A Peierls distortion of the spinless t–V model on the stub chain at n = 1/3

Spinless fermions move on an infinite one-dimensional lattice with sites A, B, C, D, E and F in each cell. Each cell's bonds, with the far end's cell offset in brackets, are of two types:
  α (backbone): A–B, B–D, D–E, E–A(1), with t = 1
  β (stubs): A–C, D–F, with t = 1.5
Coordination numbers are 3 for A and D, 2 for B and E, and 1 for C and F.

  H = Σ_bonds [−t T_ij + V n_i n_j],

with T_ij = c†_i c_j + h.c. and n_i = c†_i c_i. Here V = 2. There are n = 1/3 fermions per site, or 2 per cell, and e is the ground-state energy per site. A static distortion multiplies t by 1 + u on A–B and E–A(1), and by 1 − u on B–D and D–E, at an elastic cost Ku² per site, with |u| ≤ 1. For which K does the minimum of Φ = e(u) + Ku² provably lie at u ≠ 0, and where?

Bounds on e, Φ and |u| are rounded outwards (lower ones down, upper ones up), and the limits on K down. Gaps come from the printed numbers.

Lower bounds come from Anderson's argument. In a symmetry-averaged state equivalent terms have equal means, so one cell of H − μ Σ n_i has the same mean as any cluster operator h with the same total coefficient for each type of term. That mean is at least the lowest level of h over all particle numbers. The equivalent sites are A ~ D, B ~ E and C ~ F. At u ≠ 0 only the symmetries that keep the distortion count, so some types split. The coefficients are optimized on the sites D0 E0 F0 A1 B1 C1, and then on B0 D0 E0 F0 A1 B1 C1 D1 E1 F1 A2 B2 C2, in 3 s a point. Sites are named by position, so B1 is site B of cell 1. Upper bounds are from matrix-product states of bond dimension up to 27. The gap between the two is given relative to the energy 0.8517 that the undistorted trial state gains over uncorrelated sites, filled at random. At u = 0 these have energy 0.2222.

At u = 0, with sites numbered from 1 as listed, the coefficients on six sites, at μ = 0.606, round to
  h = −0.428 T_12 − 2.204 T_24 − 1.368 T_45 − 0.031 T_13 − 2.969 T_46 + 2.311 n_1 n_2 + 2.649 n_2 n_4 + 3.04 n_4 n_5 − 0.052 n_1 n_3 + 4.052 n_4 n_6 + 0.018 n_1 − 1.23 n_4 + 0.017 n_2 − 1.229 n_5 + 0.034 n_3 − 1.246 n_6.
With 0, 1, 2, … fermions the lowest levels are about 0.00, −5.026, −5.027, −5.027, −5.023, −2.33, 8.36. The proved minimum gives e ≥ [−5.0274 + 0.606 × 2]/6 = −0.6359.

At u = 0.5, the coefficients on six sites, at μ = −0.63, round to
  h = −2.9 T_24 − 0.1 T_45 − T_12 − 1.5 T_46 − 1.5 T_13 + 0.63 n_2 n_4 + 3.37 n_4 n_5 + 4 n_1 n_2 + 2 n_4 n_6 + 2 n_1 n_3 + 0.63 n_4 + 2.67 n_2 − 1.41 n_5 + 0.63 n_6 + 0.63 n_1 + 0.63 n_3.
The levels are about 0.00, −2.15, −2.753, −2.742, −0.40, 5.59, 15.78. The proved minimum gives e ≥ [−2.7532 − 0.63 × 2]/6 ≥ −0.6689.

The table's other lower bounds, including all those on 13 sites, come from separate certificates that are not shown. Unless stated otherwise, what follows uses the better lower bound in each row.
u | lower bound, 6 sites | lower bound, 13 sites | upper bound | gap
0 | −0.6359 | −0.6299 | −0.6295 | 0.047%
0.1 | −0.6518 | −0.6311 | – | –
0.2 | −0.6527 | −0.6348 | −0.6343 | 0.059%
0.3 | −0.6559 | −0.6407 | −0.6403 | 0.047%
0.4 | −0.6613 | −0.6489 | −0.6486 | 0.035%
0.5 | −0.6689 | −0.6592 | −0.6589 | 0.035%
0.6 | −0.6787 | −0.6714 | −0.6712 | 0.023%
0.8 | −0.7048 | −0.7013 | −0.7011 | 0.023%
1 | −0.7395 | −0.7375 | – | –

The lattice distorts if some trial state has Φ below the lower bound at u = 0:
  u = 0.2: (−0.6299 + 0.6343)/0.2² proves it for K < 0.110
  u = 0.3: (−0.6299 + 0.6403)/0.3² proves it for K < 0.115
  u = 0.4: (−0.6299 + 0.6486)/0.4² proves it for K < 0.116
  u = 0.5: (−0.6299 + 0.6589)/0.5² proves it for K < 0.116
  u = 0.6: (−0.6299 + 0.6712)/0.6² proves it for K < 0.114
  u = 0.8: (−0.6299 + 0.7011)/0.8² proves it for K < 0.111
So u ≠ 0 for every K < 0.116. The bound from six sites would reach K < 0.101. If the trial energy at u = 0 were exact, the limit would be 0.120.

A symmetry reverses u, and e is concave in u since H is linear in it. So between grid points e lies above the chords of the lower bounds. At K = 0.094 the best trial state has Φ ≤ −0.7011 + 0.094 × 0.8² ≤ −0.6409.
range of u | slope of the chord | Φ is at least | verdict
0 to 0.1 | −0.012 | −0.6303 | excluded
0.1 to 0.2 | −0.037 | −0.6311 | excluded
0.2 to 0.3 | −0.059 | −0.6323 | excluded
0.3 to 0.4 | −0.082 | −0.6339 | excluded
0.4 to 0.5 | −0.103 | −0.6357 | excluded
0.5 to 0.6 | −0.122 | −0.6376 | excluded
0.6 to 0.8 | −0.1495 | −0.6412 | possible
0.8 to 1 | −0.181 | −0.6437 | possible
Solving for the crossings, and rounding outwards, leaves 0.74 ≤ |u| ≤ 1.

At K = 0.064, u = 0.8 gives Φ ≤ −0.6601, which leaves 0.79 ≤ |u| ≤ 1. At K = 0.2, u = 0 gives Φ ≤ −0.6295, which leaves |u| ≤ 0.09. At K = 0.6, u = 0 gives Φ ≤ −0.6295, which leaves |u| ≤ 0.04.